Temple's inequality for a linear rotor in an axial field

(a) A linear rotor has H = L² + V with V = −6 cos θ + cos²θ, in units of its rotational constant. E₀ is its lowest energy with L_z = 2. Enclose E₀ from the mean and variance of H in simple states, with a proved bound on the next level.
(b) As in (a), with V = −6 cos θ + 2 cos²θ.

Bounds are rounded outwards (lower ones down, upper ones up), and energy variances are rounded up. Gaps and percentages come from the rounded numbers as printed.

(a) Writing ψ = f(θ) sin²θ e^(2iϕ) turns H into −∇² + V on f, where ∇²f = f″ + 5f′ cot θ, with weight sin⁵θ, and V gains the constant 6. With c = cos θ ∈ [−1, 1] and the constant 6 included, V = c² − 6c + 6.

Let E₁ be the next level in this sector. Without V, level n is n(n + 5). Since
  V − 1 = c² − 6c + 5 = (1 − c)(5 − c) ≥ 0
min–max gives E₁ ≥ 6 + 1 = 7.

If E₁ ≥ ρ, then (H − E₀)(H − ρ) ≥ 0, so a state of mean energy η < ρ and variance σ² gives Temple's bounds η − σ²/(ρ − η) ≤ E₀ ≤ η. Take ρ = 7.

For f = 1 + 2c/3, (H − 5)f = 2c³/3 − 3c² − 4c/3 + 1. Averaging over the normalized measure, ⟨cⁿ⁺²⟩/⟨cⁿ⟩ = (n + 1)/(n + 7) and odd moments vanish, so ⟨c²⟩ = 1/7, ⟨c⁴⟩ = 1/21 and ⟨c⁶⟩ = 5/231. Then
  ‖f‖² = ⟨4c²/9 + 4c/3 + 1⟩ = 4/63 + 1 = 67/63
  (f, (H − 5)f) = ⟨4c⁴/9 − 4c³/3 − 35c²/9 − 2c/3 + 1⟩ = 4/189 − 5/9 + 1 = 88/189
  ‖(H − 5)f‖² = ⟨4c⁶/9 − 4c⁵ + 65c⁴/9 + 28c³/3 − 38c²/9 − 8c/3 + 1⟩ = 20/2079 + 65/189 − 38/63 + 1 = 520/693
so η = 5 + (88/189)/(67/63) = 1093/201 and σ² = (520/693)/(67/63) − (88/201)² < 0.514. Thus E₀ ≥ 1093/201 − 0.514/(7 − 1093/201) > 5.10.

So 5.10 ≤ E₀ ≤ 5.44, a gap of 3.3% of the height above the bottom of the well (10.4). Numerically (uncertified) E₀ ≈ 5.370. On the same scale the lower bound misses it by 2.6%, and the upper by 0.67%. With the numerical E₁ ≈ 12.26 for ρ, this state would give about 5.362 (uncertified).

(b) With c = cos θ ∈ [−1, 1] and the constant 6 included, V = 2c² − 6c + 6.

Without V, level n is n(n + 5). Since
  V − 2 = 2c² − 6c + 4 = (1 − c)(4 − 2c) ≥ 0
min–max gives E₁ ≥ 6 + 2 = 8.

Take ρ = 8.

For f = 1 + 3c/4, (H − 6)f = 3c³/2 − 5c²/2 − 3c/2. Averaging over the normalized measure, ⟨cⁿ⁺²⟩/⟨cⁿ⟩ = (n + 1)/(n + 7) and odd moments vanish, so ⟨c²⟩ = 1/7, ⟨c⁴⟩ = 1/21 and ⟨c⁶⟩ = 5/231. Then
  ‖f‖² = ⟨9c²/16 + 3c/2 + 1⟩ = 9/112 + 1 = 121/112
  (f, (H − 6)f) = ⟨9c⁴/8 − 3c³/8 − 29c²/8 − 3c/2⟩ = 3/56 − 29/56 = −13/28
  ‖(H − 6)f‖² = ⟨9c⁶/4 − 15c⁵/2 + 7c⁴/4 + 15c³/2 + 9c²/4⟩ = 15/308 + 1/12 + 9/28 = 419/924
so η = 6 + (−13/28)/(121/112) = 674/121 and σ² = (419/924)/(121/112) − (52/121)² < 0.236. Thus E₀ ≥ 674/121 − 0.236/(8 − 674/121) > 5.473.

So 5.473 ≤ E₀ ≤ 5.571, a gap of 1.0% of the height above the bottom of the well (9.55). Numerically (uncertified) E₀ ≈ 5.5457. On the same scale the lower bound misses it by 0.76%, and the upper by 0.26%. With the numerical E₁ ≈ 12.56 for ρ, this state would give about 5.5365 (uncertified).